Replacing the long-range repulsion in the anion of 1,2,4-triazine by a short-range lower bound

The neutral parent is C₃H₃N₃, with the SMILES c1cnncn1. Its six heavy atoms, numbered in that order, have one π orbital each, and the six bonds are 1–2–3–4–5–6 and 1–6. The Hamiltonian is H = −t Σ hᵢⱼ + Σ εᵢnᵢ + U Σ nᵢ↑nᵢ↓ + Σ Vᵢⱼ(nᵢ − 1)(nⱼ − 1), where hᵢⱼ = Σσ (c†ᵢσ cⱼσ + h.c.) hops along a bond. Here t = 2.4 eV and U = 8 eV. The site energy εᵢ is −2 eV on nitrogens 3, 4 and 6, and 0 elsewhere. The geometry is idealized as flat, with bonds of 1.4 Å and regular rings. The last sum has each pair of atoms once. At r Å apart, Vᵢⱼ is the screened form U/(2√(1 + 0.6117r²)) rounded to 0.01 eV, which at the shortest distances gives 2.70 eV at 1.40 Å, 1.87 eV at 2.42 Å and 1.66 eV at 2.80 Å.

E₀ is the lowest energy of this finite Pariser–Parr–Pople model with seven π electrons. How much of the repulsion can a short-range model keep, while staying below it as an operator?

Bounds are rounded outwards (lower ones down, upper ones up), and the uniform repulsion W is rounded down. Errors come from the printed numbers.

Up to one-body terms the repulsion is ½Σᵢⱼ Vᵢⱼnᵢnⱼ, with Vᵢᵢ = U. Its rows are:
atom 1: 8.00, 2.70, 1.87, 1.66, 1.87, 2.70
atom 2: 2.70, 8.00, 2.70, 1.87, 1.66, 1.87
atom 3: 1.87, 2.70, 8.00, 2.70, 1.87, 1.66
atom 4: 1.66, 1.87, 2.70, 8.00, 2.70, 1.87
atom 5: 1.87, 1.66, 1.87, 2.70, 8.00, 2.70
atom 6: 2.70, 1.87, 1.66, 1.87, 2.70, 8.00

Put xᵢ = nᵢ − ρᵢ, with ρ = (1.08, 1, 1.34, 1.3, 0.92, 1.36) rounded from the density of H's numerical ground state, so that Σxᵢ = 0; all eigenvalues below are on such neutral vectors. If V − W is positive semidefinite on them, dropping ½x·(V − W)x can only lower the energy. This is Onsager's argument, and it leaves the repulsion W and a one-body potential. The simpler model's ground state, tried in the full H, also gives an upper bound. A uniform on-site W can be as large as V's least eigenvalue, 4.680 eV, whose charge pattern is (0.41, −0.41, 0.41, −0.41, 0.41, −0.41). With W = 4.68 eV, the dropped term's mean in H's numerical ground state is spread over V's eigenvectors as follows.

eigenvalue v | ⟨x²⟩ along it | ½(v − 4.68)⟨x²⟩
4.680 | 0.6162 | 0.000
5.090 (2 modes together) | 0.9328 | 0.191
7.170 (2 modes together) | 0.4622 | 0.575

A small semidefinite program then chooses a W that is positive semidefinite on neutral vectors and makes that mean nearly least, and V − W ⪰ 0 is checked exactly after rounding. An on-site W tuned in the same way gave about the same mean as the uniform one, and is left out. The table has each entry where W isn't 0.

atom or pair | V | W up to one bond
1 | 8.00 | 6.12
2 | 8.00 | 6.12
3 | 8.00 | 6.12
4 | 8.00 | 6.12
5 | 8.00 | 6.12
6 | 8.00 | 6.12
1–2 | 2.70 | 1.04
1–6 | 2.70 | 1.04
2–3 | 2.70 | 1.05
3–4 | 2.70 | 1.04
4–5 | 2.70 | 1.04
5–6 | 2.70 | 1.03

Each interacting model's energy is certified by Cholesky factorization in every spin sector, in about 0.09 s. The best determinant found gives −11.419 eV, which is 0.870 eV above the last row's upper bound. Errors are measured from that bound, as shares of this correlation energy.

W | largest eigenvalue of V − W | dropped term's mean in H's state | Σ⟨nᵢ↑nᵢ↓⟩ in the simpler model | E₀ ≥ | E₀ ≤ | lower bound's error
none (Hartree) | 7.17 | 5.473 | 2.01 | −18.793 | −10.515 | 748%
uniform on-site | 2.49 | 0.766 | 1.71 | −13.092 | −12.249 | 92%
up to one bond | 0.64 | 0.204 | 1.69 | −12.498 | −12.284 | 24%
all of V | 0.00 | 0.000 | 1.68 | −12.290 | −12.289 | –

Cutting V off in the fluctuations x, while keeping the one-body potential, isn't safe. Taking U alone or U and the bonds' Vᵢⱼ as W leaves least eigenvalues of −3.32 and −3.53 eV in V − W, and gives energies of about −9.933 and −12.134 eV, both above E₀.